Is there a gap in a qutrit chain with the moves 02 ↔ 10 and 11 ↔ 22?

Each site of an infinite chain has the states |0⟩, |1⟩, |2⟩, and H = Σhᵢ, where hᵢ acts on 2 consecutive sites as P₁ + P₂, with orthogonal projectors on
P₁: 2|02⟩ − 3|10⟩
P₂: |11⟩ − 3|22⟩
Bound Δ, the infimum of the positive spectrum over all finite defects and domain walls between zero-energy states.

All bounds are rounded outwards (lower ones down, upper ones up).

The moves conserve the count N(1) + N(2). Up to period 3, the repeating patterns on which no term acts are 0, 12 and 012.

On 3 sites, h₁+h₂ splits the strings on which it acts into connected classes:
002 010 (and 3 more with this spectrum): [[4,−6], [−6,9]]/13, eigenvalues 0, 1
011 022 102 110 220: [[13,−39,0,0,0], [−39,157,−60,0,0], [0,−60,130,−60,0], [0,0,−60,103,−39], [0,0,0,−39,117]]/130, characteristic polynomial x(8450x⁴ − 33800x³ + 45975x² − 24350x + 3887), eigenvalues 0, 0.277, 0.808, 1.19, 1.72
111 122 221: [[2,−3,−3], [−3,9,0], [−3,0,9]]/10, eigenvalues 0, 9/10, 11/10
112 211 222: [[1,0,−3], [0,1,−3], [−3,−3,18]]/10, eigenvalues 0, 1/10, 19/10

Lower bounds. Let εₘ be the least nonzero level of m consecutive terms with open ends. Terms more than 1 apart commute, so their products are ≥ 0, and ‖h‖ ≤ 1. Squaring the block and adding its translates, as Knabe did, then gives Δ ≥ (mεₘ − 1)/(m − 1), which no length below makes positive. A semidefinite program also looks for a γ for which H² − γH splits into positive m-term pieces and positive distant products, so Δ ≥ γ.
m | largest matrix | εₘ ≥ | in the class of | unknowns in the program | γ | seconds
2 | 5 | 1/10 | 112 | 2 | fails (≈ −0.80) | 0.02
3 | 10 | 0.0439 | 1120 | 20 | fails (≈ −0.12) | 0.03
4 | 22 | 0.0396 | 11120 | 146 | none | 0.1
5 | 47 | 0.0172 | 112120 | – | not run | 0.04
6 | 94 | 0.0160 | 1112120 | – | not run | 0.2
7 | 244 | 0.00916 | 11212120 | – | not run | 0.5

Upper bounds. H maps a finite defect in such patterns only to other shapes and positions of it, and any positive level among these is at least Δ (z is the Bloch phase per step, tried at ±1). A search of dozens of defects for low levels gave these examples:
- …000 1 000… and …000 2 000… form a closed class, which stays in place. On it 13H = [[9,−6], [−6,4]]. Here there is 1 zero mode, and the next level is 1.
- …000 11 000…, …000 22 000… and …000 102 000… form a closed class, which travels in steps of 1. On it 130H = [[103,−39,−60], [−39,157,−60z], [−60,−60z⁻¹,130]]. At z = 1 the lowest level is at most 0.1570, a root of 1690x³ − 5070x² + 4125x − 529.
- …1212 2 2121… and …2121 1 1212… form a closed class, which travels in steps of 2. On it 10H = [[18,−3−3z⁻¹], [−3−3z,2]]. Its rank is 1 at z = 1, with null vector (1, 3), but 2 at z = −1. So a band rises continuously from zero, as about 0.18 times the squared change in wave number.

Hence Δ = 0, and no block of any length could give a positive bound.